Anticommutation bounds for the Kitaev model in a field on a 16-site fragment of the honeycomb lattice

With Pauli matrices X, Y, Z on 16 sites, H is the sum of
XᵢXⱼ on i–j = 1–5, 2–6, 3–7, 4–8, 9–13, 11–12
2YᵢYⱼ on i–j = 6–10, 7–11, 8–9, 13–14, 15–16
3ZᵢZⱼ on i–j = 3–4, 5–9, 6–7, 8–12, 10–15, 11–16
−2Zᵢ on every site
Bound its lowest eigenvalue E₀.

Bounds, including those on the stars' eigenvalues, are rounded outwards (lower ones down, upper ones up). Percentages come from the printed bounds.

The 33 terms alone give E₀ ≥ −6×1 − 21×2 − 6×3 = −66. If strings P anticommute in pairs, (Σ cP)² = Σ c². Split H into such groups, and add up their minima:
  X₁X₅ + 3Z₅Z₉ ≥ −√10
  X₂X₆ + 2Y₆Y₁₀ + 3Z₆Z₇ ≥ −√14
  X₃X₇ + 3Z₃Z₄ ≥ −√10
  X₄X₈ + 2Y₈Y₉ + 3Z₈Z₁₂ ≥ −√14
  X₉X₁₃ + 2Y₁₃Y₁₄ − 2Z₁₃ ≥ −3
  X₁₁X₁₂ + 2Y₇Y₁₁ + 3Z₁₁Z₁₆ ≥ −√14
  2Y₁₅Y₁₆ + 3Z₁₀Z₁₅ ≥ −√13
  the 15 terms left, one by one, ≥ −30
So E₀ ≥ −2×√10 − 3×√14 − 3 − √13 − 15×2 ≥ −54.156.

Halving some terms between two groups does better:
  0.5X₁X₅ − 2Z₁ ≥ −√4.25
  0.5X₁X₅ − 2Z₅ ≥ −√4.25
  0.5X₂X₆ + Y₆Y₁₀ + 3Z₆Z₇ ≥ −√10.25
  0.5X₂X₆ + Y₆Y₁₀ − 2Z₆ ≥ −√5.25
  0.5X₃X₇ + 3Z₃Z₄ ≥ −√9.25
  0.5X₃X₇ − 2Z₃ ≥ −√4.25
  0.5X₄X₈ + Y₈Y₉ + 3Z₈Z₁₂ ≥ −√10.25
  0.5X₄X₈ − 2Z₄ ≥ −√4.25
  0.5X₉X₁₃ + Y₈Y₉ + 3Z₅Z₉ ≥ −√10.25
  0.5X₉X₁₃ + Y₁₃Y₁₄ − 2Z₁₃ ≥ −√5.25
  0.5X₁₁X₁₂ + Y₇Y₁₁ + 3Z₁₁Z₁₆ ≥ −√10.25
  0.5X₁₁X₁₂ + Y₇Y₁₁ − 2Z₁₁ ≥ −√5.25
  Y₁₃Y₁₄ − 2Z₁₄ ≥ −√5
  Y₁₅Y₁₆ + 3Z₁₀Z₁₅ ≥ −√10
  Y₁₅Y₁₆ − 2Z₁₅ ≥ −√5
  the 7 terms left, one by one, ≥ −14
So E₀ ≥ −4×√4.25 − 4×√10.25 − 3×√5.25 − √9.25 − 2×√5 − √10 − 7×2 ≥ −52.603.

Or split H into stars, each with the field on a site and half of each of its bonds. Their lowest eigenvalues are at least −2.062 for {1,2}, −3.536 for {3,4,5,12}, −3.675 for {6,7,8,9,11}, −3.641 for {10,15,16}, −2.292 for {13} and −2.237 for {14}, so E₀ ≥ −52.095.

From above, take a stabilizer state with Z₁ = Z₂ = Z₃ = Z₅ = Z₇ = Z₁₁ = Z₁₂ = Z₁₃ = Z₁₄ = Z₁₅ = +1 and Y₈Y₉ = Z₃Z₄ = Z₆Z₇ = Z₁₀Z₁₅ = Z₁₁Z₁₆ = −1. Then Z₄ = Z₃Z₄·Z₃ = −1 (frustrated), Z₆ = Z₆Z₇·Z₇ = −1 (frustrated), Z₁₀ = Z₁₀Z₁₅·Z₁₅ = −1 (frustrated) and Z₁₆ = Z₁₁Z₁₆·Z₁₁ = −1 (frustrated). The other 14 terms average 0, as each anticommutes with one of these (X₁X₅ with Z₁, X₂X₆ with Z₂, X₃X₇ with Z₃, X₄X₈ with Y₈Y₉, X₉X₁₃ with Z₁₃, X₁₁X₁₂ with Z₁₁, Y₆Y₁₀ with Z₆Z₇, Y₇Y₁₁ with Z₇, …). So E₀ ≤ −4×3 − 11×2 + 4×2 = −26.

A Lanczos vector on 65,536 states certifies E₀ ≤ −29.95128. Relative to that upper bound, the groups are 76% off, the stars 74% and the stabilizer state 13%. A moment bound minimizes ⟨H⟩ requiring only ⟨O†O⟩ ≥ 0, for O in the span of 1 and:
  the 48 single Paulis (178 moments after symmetry): E₀ ≥ −41.350, 38% off
  the 33 terms, knowing only which anticommute (Lovász): E₀ ≥ −51.980, 74% off
  the terms, with their true products (498 moments): E₀ ≥ −31.771, 6.1% off
  + all strings on a site or bond (1690 moments, 2 s): E₀ ≥ −30.571, 2.1% off
  + products of touching terms (2239 moments, 4 s): E₀ ≥ −30.185, 0.78% off

Uncertified means of each type of term:
term | Lovász | last relaxation | a ground state
XX | −0.155 | −0.256 | −0.220
YY | −0.292 | −0.597 | −0.593
ZZ | −0.966 | −0.630 | −0.653
Z | 0.960 | 0.355 | 0.343